Cutting a C₂₄H₁₆ cation with five hexagons into fragments: lower bounds in the Hubbard model

The neutral parent is C₂₄H₁₆, with the SMILES [CH](c1ccccc1)c1cc2c3c(cc4ccccc4c3c1)C=C[CH]2. Its 24 carbons, numbered in that order, have one π orbital each, and the 28 bonds are 1–2–…–7, 8–9–…–21, 22–23–24, 1–8, 2–7, 8–21, 10–24, 11–20, 12–22 and 14–19. The Hamiltonian is H = −t Σ hᵢⱼ + U Σ nᵢ↑nᵢ↓, where hᵢⱼ = Σσ (c†ᵢσ cⱼσ + h.c.) hops along a bond. Here t = 1 and U = 6, so energies are in units of t.

We bound E₀, the lowest energy of this finite lattice model with 23 π electrons, using interacting pieces of at most six atoms.

Bounds are rounded outwards (lower ones down, upper ones up, after a tiny safety margin that can shift even round values). Gaps and percentages come from the printed numbers.

From above, the best determinant found gives −9.946 and a matrix-product state of bond dimension 300 gives E₀ ≤ −13.029, with a hopping energy of −22.0. For a lower bound, put xᵢ = nᵢ − 1 and qᵢ = xᵢ²/2. Since Σxᵢ = −1, the on-site terms equal 6Σqᵢ − 3, and any multiple μ(Σxᵢ + 1) can be subtracted. If H is cut into pieces, E₀ is at least the sum of their lowest eigenvalues, each taken over all electron numbers N and spins S (Anderson's bound).

Start with the bonds. Each term is shared equally among those of the 28 pieces that contain it. Here μ = −3. Like pieces share a row.

piece | how many | N, S | energy ≥
−h₁₂ + 3q₁ + 2q₂ + (3/2)x₁ + x₂ | 14 | 2, 0 | −1.1249
−h₃₄ + 3(q₃ + q₄) + (3/2)(x₃ + x₄) | 9 | 1, 1/2 or 2, 0 | −1.0001
−h₁₀,₁₁ + 2(q₁₀ + q₁₁) + x₁₀ + x₁₁ | 5 | 2, 0 | −1.2361

So E₀ ≥ −14×1.1249 − 9×1.0001 − 5×1.2361 = −30.9300. The pieces' ground states disagree: ⟨q₁₀⟩ is 0.122 in {9, 10} but 0.138 in {10, 11} (the symmetry-averaged trial state has 0.102). Moving a little of a term to the piece where it contributes the higher energy raises the sum.

The next table tunes the shares, then adds a free-electron piece that spans the whole graph (its minimum is −Σ|one-electron levels|), and then lets overlapping pieces trade terms Sᵢ·Sⱼ, xᵢxⱼ and longer hops that cancel in the sum. Each entry has its own tuned μ. A linking piece is a bond that those rings miss, with its neighbours if that makes at most six.

pieces | how many | atoms in each | equal | tuned | free piece | trades | gap/hopping energy | seconds
bonds | 28 | 2 | −30.93 | −30.85 | −26.00 | −26.00 | 59% | 2.6
stars (an atom and its neighbours) | 24 | 3–4 | −18.94 | −16.79 | −16.79 | −16.58 | 16% | 5.2
connected triples | 40 | 3 | −20.80 | −19.30 | −19.28 | −19.15 | 28% | 7.5
hexagons with linking pieces | 7 | 5–6 | −16.62 | −15.93 | −15.93 | −15.86 | 13% | 17
connected sets of four | 65 | 4 | −20.20 | −16.29 | −16.29 | −15.88 | 13% | 94
bonds with all their neighbours | 28 | 4–6 | −18.19 | −15.62 | −15.62 | −15.26 | 10% | 67

For the bonds with all their neighbours, the three steps remove 50%, 0% and 7% of the equal shares' gap.

Here is a whole certificate on the hexagons with linking pieces, with the shares from the column “tuned” rounded. Here μ = −1.7, which leaves a constant of −1.3. A piece's slack is its mean in the trial state less its bound.

piece | copies | N, S | energy ≥ | slack
−0.7h₁₂ − 0.4(h₁₈ + h₂₃ + h₂₇) + 3.3q₁ + 3.4q₂ + 0.8(q₃ + q₇) + 0.6q₈ + 0.9x₁ + 0.7x₂ + 0.2(x₃ + x₇) + 0.3x₈ | 1 | 4, 0 | −1.004 | 0.261
−0.3(h₁₂ + h₈₉ + h₈,₂₁) − 0.6h₁₈ + 2.7q₁ + 0.4q₂ + 3.1q₈ + 0.5(q₉ + q₂₁) + 0.8x₁ + 0.2x₂ + 0.7x₈ + 0.1(x₉ + x₂₁) | 1 | 5, 1/2 | −0.783 | 0.213
−0.6(h₂₃ + h₂₇) − (h₃₄ + h₄₅ + h₅₆ + h₆₇) + 2.2q₂ + 5.2(q₃ + q₇) + 6(q₄ + q₅ + q₆) + 0.8x₂ + 1.5(x₃ + x₇) + 1.7(x₄ + x₅ + x₆) | 1 | 6, 0 | −2.369 | 0.149
−0.7(h₈₉ + h₈,₂₁) − (h₉,₁₀ + h₂₀,₂₁) − 0.5h₁₀,₁₁ − 0.4h₁₁,₂₀ + 2.3q₈ + 5.5(q₉ + q₂₁) + 3.2q₁₀ + 1.9q₁₁ + 2.7q₂₀ + 0.7(x₈ + x₁₀) + 1.6(x₉ + x₂₁) + 0.4x₁₁ + 0.8x₂₀ | 1 | 6, 0 | −2.406 | 0.632
−0.5h₁₀,₁₁ − (h₁₀,₂₄ + h₁₂,₂₂ + h₂₂,₂₃ + h₂₃,₂₄) − 0.6h₁₁,₁₂ + 2.8q₁₀ + 2.4q₁₁ + 3.3q₁₂ + 6(q₂₂ + q₂₃ + q₂₄) + x₁₀ + 0.7x₁₁ + 0.9x₁₂ + 1.7(x₂₂ + x₂₃ + x₂₄) | 1 | 6, 0 | −2.623 | 0.447
−0.4h₁₁,₁₂ − 0.6h₁₁,₂₀ − (h₁₂,₁₃ + h₁₃,₁₄ + h₁₉,₂₀) − 0.5h₁₄,₁₉ + 1.7q₁₁ + 2.7q₁₂ + 6q₁₃ + 3q₁₄ + 3.6q₁₉ + 3.3q₂₀ + 0.6x₁₁ + 0.8x₁₂ + 1.7x₁₃ + 0.7(x₁₄ + x₁₉) + 0.9x₂₀ | 1 | 5, 1/2 | −2.682 | 0.895
−(h₁₄,₁₅ + h₁₅,₁₆ + h₁₆,₁₇ + h₁₇,₁₈ + h₁₈,₁₉) − 0.5h₁₄,₁₉ + 3q₁₄ + 6(q₁₅ + q₁₆ + q₁₇ + q₁₈) + 2.4q₁₉ + x₁₄ + x₁₉ + 1.7(x₁₅ + x₁₆ + x₁₇ + x₁₈) | 1 | 6, 0 | −2.809 | 0.350

So E₀ ≥ −1.3 − 1.004 − 0.783 − 2.369 − 2.406 − 2.623 − 2.682 − 2.809 = −15.976. The slacks add up to 2.947, which is this certificate's gap, and 30% of that lies in the piece on {11, 12, 13, 14, 19, 20}. The best entry in the table of all the cuts gives −15.26 ≤ E₀ ≤ −13.029.